Seven quantum particles joined as a network of 13 bonds: bounds from springs

Seven distinguishable particles of mass 1 move in the two-dimensional continuum at zero total momentum. They are bonded along 14, 15, 23, 24, 25, 34, 35, 36, 37, 45, 47, 56, 67, and H = Σpᵢ²/2mᵢ + Σ_bonds v(r), with ħ = 1. Bound the ground-state energy E for v = ln r and v = r.

Bounds are rounded outwards (lower ones down, upper ones up), and the constants in their formulas in the safe direction. Percentages come from the printed numbers.

If the kinetic energy is at least Σap², with each p conjugate to its bond, then E is at least the sum of the lowest levels e(a) of ap² + v. The naive split divides each particle's 1/2m equally among its bonds. Any springs kr²/2 on the bonds give a split that wastes nothing: if their ground state has ⟨r²⟩ = D on a bond, then a = kD²/2 and p = Σₗ⟨rₗ·r⟩pₗ/⟨r²⟩ (optimized Hall–Post). In the tables D, a and e are rounded down in turn, and sums count each bond of a row. For k = 1 the normal modes' z = ω² solve (z² − 8z + 11)(z² − 8z + 14)(z² − 10z + 23) = 0, and are 1.76, 2.59, 3.59, 5.41, 6.24, 6.41, so Σω = ΣD ≈ 12.19.
bonds | naive a | D | a
14, 15 | 1/4 + 1/10 = 7/20 | 1.04193 | 0.54280
23 | 1/6 + 1/10 = 4/15 | 0.93518 | 0.43728
24, 25 | 1/6 + 1/10 = 4/15 | 0.93283 | 0.43508
34, 35 | 1/10 + 1/10 = 1/5 | 0.83575 | 0.34923
36, 37 | 1/10 + 1/6 = 4/15 | 0.93140 | 0.43375
45 | 1/10 + 1/10 = 1/5 | 0.82871 | 0.34338
47, 56 | 1/10 + 1/6 = 4/15 | 0.96077 | 0.46153
67 | 1/6 + 1/6 = 1/3 | 1.01715 | 0.51729

For v = ln r, scaling gives e(a) ≥ 0.526508 + (ln a)/2. The best springs obey k ∝ 1/D, solved by iteration (0.06 s) and rounded.
bond | naive e | e at k = 1 | tuned k | D | a | e
14 (×2) | 0.0015 | 0.2210 | 0.73 | 1.19083 | 0.51759 | 0.1972
23 | −0.1344 | 0.1129 | 0.88 | 0.98794 | 0.42945 | 0.1038
24 (×2) | −0.1344 | 0.1103 | 0.88 | 0.98966 | 0.43094 | 0.1056
34 (×2) | −0.2783 | 0.0004 | 1 | 0.86803 | 0.37673 | 0.0383
36 (×2) | −0.1344 | 0.1088 | 0.86 | 1.00572 | 0.43493 | 0.1102
45 | −0.2783 | −0.0080 | 1 | 0.86927 | 0.37781 | 0.0398
47 (×2) | −0.1344 | 0.1399 | 0.83 | 1.04172 | 0.45034 | 0.1276
67 | −0.0228 | 0.1969 | 0.77 | 1.13104 | 0.49251 | 0.1723
Summing over bonds gives E ≥ −1.7955 (naive), 1.4626 (k = 1) and 1.4737 (tuned k). Parabolas α + 1.33 kr²/2 that touch v lie above it, so envelope theory gives Σα + Σω ≤ −7.3793 + 11.2852 × √1.33, and E ≤ 5.6355. A Gaussian with variances sD has ⟨H⟩ ≤ 2.8213/s + 6.5 ln s + 0.80835, so E ≤ 1.8835 at s = 0.434. Write it as exp(−ρ²/4s). Any function of this hyperradius ρ sees at most −0.94044∇² + 13 ln ρ − 14.786 in 12 dimensions, the operator that reproduces those terms, so E ≤ 1.7960.
Thus 1.4737 ≤ E ≤ 1.7960. Relative to ⟨T⟩ = 6.5, the three splits fall short by 55%, 5.1% and 5.0%, and the envelope misses by 59%. Tuning the springs closes 3% of the gap left at k = 1.

For v = r, scaling gives e(a) ≥ 1.73721 a^(1/3). The best springs obey k ∝ 1/√D, solved by iteration (0.07 s) and rounded.
bond | naive e | e at k = 1 | tuned k | D | a | e
14 (×2) | 1.224 | 1.41709 | 0.88 | 1.10037 | 0.53275 | 1.40829
23 | 1.118 | 1.31857 | 0.94 | 0.95997 | 0.43312 | 1.31438
24 (×2) | 1.118 | 1.31636 | 0.94 | 0.95943 | 0.43263 | 1.31388
34 (×2) | 1.015 | 1.22336 | 1 | 0.85023 | 0.36144 | 1.23745
36 (×2) | 1.118 | 1.31501 | 0.94 | 0.96261 | 0.43551 | 1.31679
45 | 1.015 | 1.21649 | 1 | 0.84680 | 0.35853 | 1.23412
47 (×2) | 1.118 | 1.34251 | 0.92 | 0.99575 | 0.45609 | 1.33721
67 | 1.204 | 1.39453 | 0.89 | 1.06587 | 0.50555 | 1.38390
Summing over bonds gives E ≥ 14.523 (naive), 17.15825 (k = 1) and 17.15964 (tuned k). Parabolas α + 1.12 kr²/2 that touch v lie above it, so envelope theory gives Σα + Σω ≤ 6.201 + 11.781 × √1.12, and E ≤ 18.669. A Gaussian with variances sD has ⟨H⟩ ≤ 2.9452/s + 16.032 √s, so E ≤ 17.224 at s = 0.513. Functions of its hyperradius see at most −0.98174∇² + 4.7254 ρ in 12 dimensions, so E ≤ 17.209.
Thus 17.15964 ≤ E ≤ 17.209. Relative to the best upper bound, the three splits fall short by 16%, 0.29% and 0.29%, and the envelope misses by 8.5%. Tuning the springs closes 3% of the gap left at k = 1.